A two-dimensional donor with Rashba coupling, in a Zeeman field

In effective atomic units, H = ½p² + (σ_xp_y − σ_yp_x) − 2σ_z − 1/r, with Pauli matrices σ. Enclose E, the lowest level with J_z = L_z + σ_z/2 = 3/2, in the 2D continuum.

Bounds, including intermediate ones, are rounded outwards (lower ones down, upper ones up), and each ε up to which W ≥ 0 is proved is rounded down. Gaps and percentages come from the printed numbers.

Without the attraction, H₀ has the lowest band ½p² − √(p_y² + p_x² + 2²). At its minimum the spin lies along the field, and the energy is E₀ = −2.

Absorbing the coupling into a matrix gauge field costs at most (1 + 1)/2, so the diamagnetic inequality gives E ≥ −2 − 1 − 2 = −5. Giving 0.28p² to the attraction puts its lowest level in this sector, n = 3/2, at −(2/9)/0.56. Then the band of H₀ − 0.28p² starts at −1²/0.88 − 0.44·2²/2 ≥ −2.0164. Together, E ≥ −2.4133. From above, the trial function r e^(−λr) with n, m, spin = 3/2, 1, ↑ has ⟨H⟩ = 0.5λ² − (2/3)λ − 2, and λ = 0.67 gives E ≤ −2.2222.

To prove E ≥ ε, show that H − ε has no negative eigenvalue. For a share t of the kinetic energy, write H − ε = [t(p² + λ²)/2 − 1/r] + W. The bracket is diagonal in the Sturmians, which are Coulomb functions with the common exponent λ and ⟨1/r⟩ = 1. Its entries are tλn − 1, with n = radial nodes + |m| + ½, so only the first few are negative. If W ≥ 0, then W ≥ WP(PWP)⁻¹PW for any projector P (Aronszajn), and with P on a few Sturmians that leaves a finite matrix. For one function φ, with w = ⟨s, Wφ⟩ on each Sturmian s, the determinant changes sign, so that one negative eigenvalue is lifted, if ⟨φ, Wφ⟩ + Σw²/(tλn − 1) < 0. Sturmians left out of a table have w = 0.

Take t = 0.537, λ = 1.2 and ε = −2.395. Then the band of H₀ − 0.2685p² starts at −1²/0.926 − 0.463·2²/2 ≥ −2.00592. That is at least ε + tλ²/2 = −2.00836, so W ≥ 0. For the single Sturmian φ with n, m, spin = 3/2, 1, ↑,
  Wφ = [0.8334/r + 1.675 + (σ_xp_y − σ_yp_x) − 2σ_z]φ.
The table has each operator's element between s and φ at λ = 1. By scaling, w is their sum with the weights 1.675/1.2 ≈ 1.3958, 1 and −2/1.2 ≈ −1.6667, plus 0.8334 for s = φ.
s (n, m, spin) | overlap | σ_xp_y − σ_yp_x | σ_z | w | tλn − 1 | w²/(tλn − 1)
3/2, 1, ↑ | 3/2 | 0 | 3/2 | 0.4271 | −0.0334 | −5.462
5/2, 1, ↑ | −√3/2 | 0 | −√3/2 | 0.2346 | 0.611 | 0.09008
5/2, 2, ↓ | 0 | √3 | 0 | 1.732 | 0.611 | 4.910
The last column and ⟨φ, Wφ⟩ = 0.4271 add up to −0.035 < 0. That lifts the bracket's only negative entry, so E ≥ −2.395.

A mixture φ = Σ c·s does better, at t = 0.61, λ = 1 and ε = −2.381. Then the band of H₀ − 0.305p² starts at −1²/0.78 − 0.39·2²/2 ≥ −2.06206. That covers ε + tλ²/2 = −2.076. With ⟨X⟩ for ⟨s, Xφ⟩ at λ = 1,
  w = ⟨s, Wφ⟩ = 0.39·n·c + 1.881⟨1⟩ + ⟨σ_xp_y − σ_yp_x⟩ − 2⟨σ_z⟩.
s (n, m, spin) | c | ⟨1⟩ | ⟨σ_xp_y − σ_yp_x⟩ | ⟨σ_z⟩ | w | tλn − 1 | w²/(tλn − 1)
3/2, 1, ↑ | 20 | 34.33 | −5.196 | 34.33 | 2.419 | −0.085 | −68.84
5/2, 1, ↑ | −5 | −29.82 | 0 | −29.82 | −1.326 | 0.525 | 3.349
5/2, 2, ↓ | −3 | −7.500 | 34.64 | 7.500 | 2.608 | 0.525 | 12.96
7/2, 1, ↑ | 0 | 7.071 | 2.121 | 7.071 | 1.280 | 1.135 | 1.444
7/2, 2, ↓ | 0 | 3.354 | −11.18 | −3.354 | 1.837 | 1.135 | 2.973
Here Σ cw = 47.19 and the last column sums to −48.11. Their total is negative, so E ≥ −2.381.

Now P takes all Sturmians with n ≤ N. The upper bound is Rayleigh–Ritz's in the same shells, with its own λ, and both are checked in interval arithmetic.
N | functions | λ | t | lower | upper | gap/binding | seconds, given λ
3/2 | 1 | 1.2 | 0.537 | −2.394 | −2.22 | 0.47 | 0.01
5/2 | 3 | 1.4 | 0.38 | −2.37389 | −2.37326 | 0.0017 | 0.009
7/2 | 5 | 1.4 | 0.38 | −2.3736399 | −2.3736337 | 1.7e-5 | 0.009
11/2 | 9 | 1.4 | 0.38 | −2.37363743535 | −2.37363743508 | 7.2e-10 | 0.009
The binding energy obeys 0.37363743508 ≤ E₀ − E ≤ 0.37363743535, and relative gaps use its lower end. The earlier lower bounds fall short of the best upper one by 703% (diamagnetic inequality), 11% (shared kinetic energy), 5.7% (one-function projection) and 2.0% (mixture).

Perturbation theory from −2/9 adds −2 at first order, and −2 (|m| = 2) at second order. Its total, −4.22, is below the best lower bound by 494% of the binding energy.

At N = 7/2 and λ = 1.4, a small t leaves more Sturmians with tλn < 1, and a large t makes W ≥ 0 fail sooner:
t | 1/(tλ) | W ≥ 0 is proved up to ε = | lower
0.04 | 17.9 | −2.0392 | none found
0.1 | 7.14 | −2.0980 | none found
0.2 | 3.57 | −2.1960 | −2.373737
0.38 | 1.88 | −2.3724 | −2.3736399
0.68 | 1.05 | −2.8689 | −2.870

The best Ritz function's moments (uncertified), with the first trial's in brackets, are ⟨1/r⟩ ≈ 0.681 (0.447), ⟨r⟩ ≈ 1.89 (2.99), ⟨σ_xp_y − σ_yp_x⟩ ≈ −0.422 (0) and ⟨σ_z⟩ ≈ 0.911 (1.00). The weights of abs(m) = 1 and 2 are 0.9556 and 0.0444.

Other levels, bounded the same way:
sector | level | lower | upper | level − E ≥ | ≤
J_z = 1/2 | 1 | −4.45643 | −4.45642 | −2.08280 | −2.08278
J_z = −1/2 | 1 | −2.66184 | −2.66183 | −0.28821 | −0.28819
J_z = −3/2 | 1 | −2.15906 | −2.15905 | 0.21457 | 0.21459

Varying the Zeeman field:
Zeeman field | E₀ | binding at least | at most
0 | −0.5 | 0.58113 | 0.58114
1 | −1 | 0.53863 | 0.53869
2 | −2 | 0.37363 | 0.37364
4 | −4 | 0.28898 | 0.28899
8 | −8 | 0.25280 | 0.25281